Proving Temple's hypothesis for ¹Σg⁺, ³Σu⁺ and ¹Σu⁺ in He₂H₂⁴⁺ (line, R = 2.5 bohr)

Two electrons move in the continuum around fixed nuclei: H(1), He(1), He(2) and H(2) lie on a line in that order, with spacing R, where R = 2.5. In atomic units Ĥ = h₁ + h₂ + 1/r₁₂, with h = −∇²/2 − 1/r_H(1) − 2/r_He(1) − 2/r_He(2) − 1/r_H(2). Energies omit the nuclear repulsion, 2·2/2.5 + 4/2.5 + 2·2/5 + 1/7.5 ≈ 4.133. The point group is D∞h, of whose rotations about the z axis only multiples of 45° are used to sort the states. In each of the sectors ¹Σg⁺ (totally symmetric), ³Σu⁺ (transforming like z) and ¹Σu⁺, the levels are E₀ ≤ E₁ ≤ …, with each multiplet counted once. How much repulsion must a bound on E₁ keep for Temple's inequality to bound E₀?

Bounds are rounded outwards (lower ones and ρ down, upper ones up). Gaps and widths come from the printed numbers, and the gaps are rounded up.

For a normalized ψ of K symmetrized correlated Gaussians, λ = ⟨Ĥ⟩ is an upper bound and r = (Ĥ − λ)ψ is the residual. If λ < ρ ≤ E₁, then (Ĥ − E₀)(Ĥ − ρ) ≥ 0, which gives Temple's E₀ ≥ λ − ‖r‖²/(ρ − λ). Even with half its kinetic energy, h is certified to stay above −6.7. So with T the electrons' kinetic energy and any s > 0, Ĥ + c ≥ (T + s)/2 for c = 13.4 + s/2. Dividing the product by Ĥ + c discounts the residual's short wavelengths, and gives the weighted bound E₀ ≥ λ − μ(ρ + c)/(ρ − λ) for a certified μ ≥ 2⟨r|(T + s)⁻¹|r⟩. Both norms are rounded up far enough to cover the rounding of λ.

The states of h below −0.91 are counted by the eigenvalues above 1 of its Birman–Schwinger kernel. Expanding that in 2024 Sturmians, with a bound on the rest, shows that eigenvalue number 24 is at most 0.983, so there are only 23: 5×σg + 4×σu + 3×πu + 2×πg + δg + δu. Gaussian orbitals |i⟩ approximate those, and 3×σg + 3×σu + πu + πg more, marked °, allow for correlation. Bounds on their residuals prove h ≥ Σ eᵢ|i⟩⟨i| − 0.91(1 − P), where P projects on all 33. These are the main ones used below, with their radius about the centre of charge, their mean inverse distance from each kind of centre (which shows where they sit) and their e:

orbital | √⟨r²⟩ | ⟨1/r_H(1)⟩ | ⟨1/r_He(1)⟩ | e
1σg | 1.43 | 0.29 | 1.17 | −3.486
1σu | 1.54 | 0.30 | 1.25 | −3.315
2σg | 2.96 | 0.49 | 0.47 | −1.941
2σu | 3.53 | 0.59 | 0.39 | −1.840
3σg | 2.6 | 0.32 | 0.60 | −1.673
4σg | 3.4 | 0.42 | 0.41 | −1.362
3σu | 3.4 | 0.36 | 0.40 | −1.228
4σu | 4.8 | 0.30 | 0.31 | −1.017
6σu° | 3.4 | 0.52 | 0.78 | −0.474

Without repulsion a configuration has its bare energy, the sum of its e. A state with an electron outside P is only known to lie above −3.486 − 0.91 = −4.396, a ceiling on every bound from these orbitals. Bazley's projection restores part of the repulsion: by Cauchy–Schwarz, 1/r₁₂ is at least the operator that is (Q r₁₂ Q)⁻¹ on a set Q of configurations and 0 elsewhere, so that replacement lowers every level. A bound is set either by an eigenvalue of the matrix inside Q or by something left outside. Q starts from the lowest two configurations. Each later step adds the lowest one outside if that holds the bound down, and otherwise the one that gains most at that step. The first few give a certificate: with their bare energies D on a diagonal and a rounded matrix M ≥ Q r₁₂ Q, completing squares in D + M⁻¹ − x leaves as many negative ones as there are eigenvalues below x. That is done with the exact M⁻¹ and shown rounded, without terms under 0.0005, and rounding M and x can leave it a little below the table's row for the same configurations. The conclusions use each table's last row, and not these short certificates. Each table also shows how far below λ the two bounds on E₀ fall with that ρ, rounded up.

¹Σg⁺ has 8·9/2 (σg⊗σg) + 7·8/2 (σu⊗σu) + 4·5/2 (πu⊗πu) + 3·4/2 (πg⊗πg) + 1·2/2 (δg⊗δg) + 1·2/2 (δu⊗δu) = 82 configurations. With K = 256 (41 s), λ = −6.42875317, ‖r‖² = 0.0634, s = 2, c = 14.4 and μ = 4.38×10⁻⁷.

added to Q | its bare energy | ρ set by | ρ | ρ − λ | Temple gap | weighted gap
nothing |  | (1σu)² | −6.630 | −0.20124683 | no bound | no bound
(1σg)² | −3.486 − 3.486 = −6.972 | Q's matrix | −6.417 | 0.01175317 | 5.40 | 0.00029750
(1σu)² | −3.315 − 3.315 = −6.630 | Q's matrix | −5.836 | 0.59275317 | 0.107 | 0.00000633
1σg 3σg | −3.486 − 1.673 = −5.159 | Q's matrix | −5.819 | 0.60975317 | 0.104 | 0.00000617
1σu 2σu | −3.315 − 1.840 = −5.155 | Q's matrix | −5.808 | 0.62075317 | 0.103 | 0.00000607
1σu 3σu | −3.315 − 1.228 = −4.543 | Q's matrix | −5.802 | 0.62675317 | 0.102 | 0.00000601
1σu 6σu° | −3.315 − 0.474 = −3.789 | Q's matrix | −5.796 | 0.63275317 | 0.101 | 0.00000596
all 82 |  | Q's matrix | −5.721 | 0.70775317 | 0.0896 | 0.00000538

In this order it takes one configuration to lift ρ above λ. For the first three, with x = −5.821:

rows of M | rows of M⁻¹, to four decimals | diagonal of D + M⁻¹ − x
1.803  −0.768  −0.126 | 0.6797  0.2835  0.0614 | −0.4713
−0.768  1.901  −0.276 | 0.2835  0.6523  0.0808 | −0.1567
−0.126  −0.276  2.670 | 0.0614  0.0808  0.3858 | 1.0478

The quadratic form is about 1.048(v₃ + 0.059v₁ + 0.077v₂)² − 0.475(v₁ − 0.587v₂)² + 0.0007v₂². Outside Q nothing is below 1σg 2σg at −5.427, so E₁ ≥ −5.821, against the table's −5.819.

³Σu⁺ has 8·7 (σg⊗σu) + 4·3 (πu⊗πg) + 1·1 (δg⊗δu) = 69 configurations. With K = 128 (14 s), λ = −6.3935013, ‖r‖² = 0.0955, s = 5, c = 15.9 and μ = 1.34×10⁻⁶.

added to Q | its bare energy | ρ set by | ρ | ρ − λ | Temple gap | weighted gap
nothing |  | 1σg 2σu | −5.326 | 1.0675013 | 0.0895 | 0.0000133
1σg 1σu | −3.486 − 3.315 = −6.801 | 1σg 2σu | −5.326 | 1.0675013 | 0.0895 | 0.0000133
1σg 2σu | −3.486 − 1.840 = −5.326 | 1σu 2σg | −5.256 | 1.1375013 | 0.0840 | 0.0000126
1σu 2σg | −3.315 − 1.941 = −5.256 | Q's matrix | −5.066 | 1.3275013 | 0.0720 | 0.0000110
1σu 4σg | −3.315 − 1.362 = −4.677 | Q's matrix | −5.062 | 1.3315013 | 0.0718 | 0.0000110
1σg 4σu | −3.486 − 1.017 = −4.503 | Q's matrix | −5.059 | 1.3345013 | 0.0716 | 0.0000109
1σu 3σg | −3.315 − 1.673 = −4.988 | Q's matrix | −5.058 | 1.3355013 | 0.0716 | 0.0000109
all 69 |  | Q's matrix | −5.051 | 1.3425013 | 0.0712 | 0.0000109

Dropping the repulsion already gives ρ > λ. For the first three, with x = −5.067:

rows of M | rows of M⁻¹, to four decimals | diagonal of D + M⁻¹ − x
2.63  −0.25  0.43 | 0.3898  0.0151  −0.0496 | −1.3442
−0.25  3.57  −0.88 | 0.0151  0.3017  0.0833 | 0.0427
0.43  −0.88  3.11 | −0.0496  0.0833  0.3520 | 0.1630

The quadratic form is about −1.344(v₁ − 0.011v₂ + 0.037v₃)² + 0.165(v₃ + 0.502v₂)² + 0.0013v₂². Outside Q nothing is below 1σu 3σg at −4.988, so E₁ ≥ −5.067, against the table's −5.066.

¹Σu⁺ has 8·7 (σg⊗σu) + 4·3 (πu⊗πg) + 1·1 (δg⊗δu) = 69 configurations. With K = 256 (44 s), λ = −5.6912796, ‖r‖² = 0.0578, s = 5, c = 15.9 and μ = 1.28×10⁻⁶.

added to Q | its bare energy | ρ set by | ρ | ρ − λ | Temple gap | weighted gap
nothing |  | 1σg 2σu | −5.326 | 0.3652796 | 0.159 | 0.0000371
1σg 1σu | −3.486 − 3.315 = −6.801 | 1σg 2σu | −5.326 | 0.3652796 | 0.159 | 0.0000371
1σg 2σu | −3.486 − 1.840 = −5.326 | 1σu 2σg | −5.256 | 0.4352796 | 0.133 | 0.0000314
1σu 2σg | −3.315 − 1.941 = −5.256 | Q's matrix | −5.064 | 0.6272796 | 0.0922 | 0.0000222
1σg 4σu | −3.486 − 1.017 = −4.503 | Q's matrix | −5.061 | 0.6302796 | 0.0918 | 0.0000221
1σu 4σg | −3.315 − 1.362 = −4.677 | Q's matrix | −5.058 | 0.6332796 | 0.0913 | 0.0000220
1σu 3σg | −3.315 − 1.673 = −4.988 | Q's matrix | −5.056 | 0.6352796 | 0.0910 | 0.0000219
all 69 |  | Q's matrix | −5.048 | 0.6432796 | 0.0899 | 0.0000216

Dropping the repulsion already gives ρ > λ. For the first three, with x = −5.064:

rows of M | rows of M⁻¹, to four decimals | diagonal of D + M⁻¹ − x
1.087  −0.211  0.057 | 0.9308  0.0556  −0.0003 | −0.8062
−0.211  3.528  −0.941 | 0.0556  0.3137  0.1008 | 0.0517
0.057  −0.941  2.896 | −0.0003  0.1008  0.3781 | 0.1861

The quadratic form is about −0.806(v₁ − 0.069v₂)² + 0.186(v₃ + 0.542v₂)² + 0.0009v₂². Outside Q nothing is below 1σu 3σg at −4.988, so E₁ ≥ −5.064.

Below, E₀ is enclosed by λ and the smallest gap. Separate Ritz calculations bound E₁ from above. The width of E₀'s enclosure is given relative to the ionization energy (the ion's ground energy, from a separate trial function, less this level's upper bound: −3.484 + 6.428 = 2.944 for ¹Σg⁺, −3.484 + 6.393 = 2.909 for ³Σu⁺, −3.484 + 5.691 = 2.207 for ¹Σu⁺).

sector | leading configurations of E₀ → E₁ (uncertified) | E₀ | width | E₁ | E₁ − E₀
¹Σg⁺ | (1σg)² (70%) → (1σu)² (65%) | [−6.42875855, −6.42875317] | 0.00018% | [−5.721, −5.647] | [0.707, 0.782]
³Σu⁺ | 1σg 1σu (over 99%) → 1σg 2σu (77%) | [−6.3935122, −6.3935013] | 0.00037% | [−5.051, −5.045] | [1.342, 1.349]
¹Σu⁺ | 1σg 1σu (92%) → 1σg 2σu (68%) | [−5.6913012, −5.6912796] | 0.00098% | [−5.048, −5.040] | [0.643, 0.652]

The second Ritz value of ψ's Gaussians, −5.034 in ³Σu⁺, is above E₁ and would be a false ρ. The lowest triplet is ³Σu⁺, as the same methods give ³Σg⁺ ≥ −5.094, ³Πu ≥ −4.868, ³Πg ≥ −4.724 and at least −4.396 in every other sector.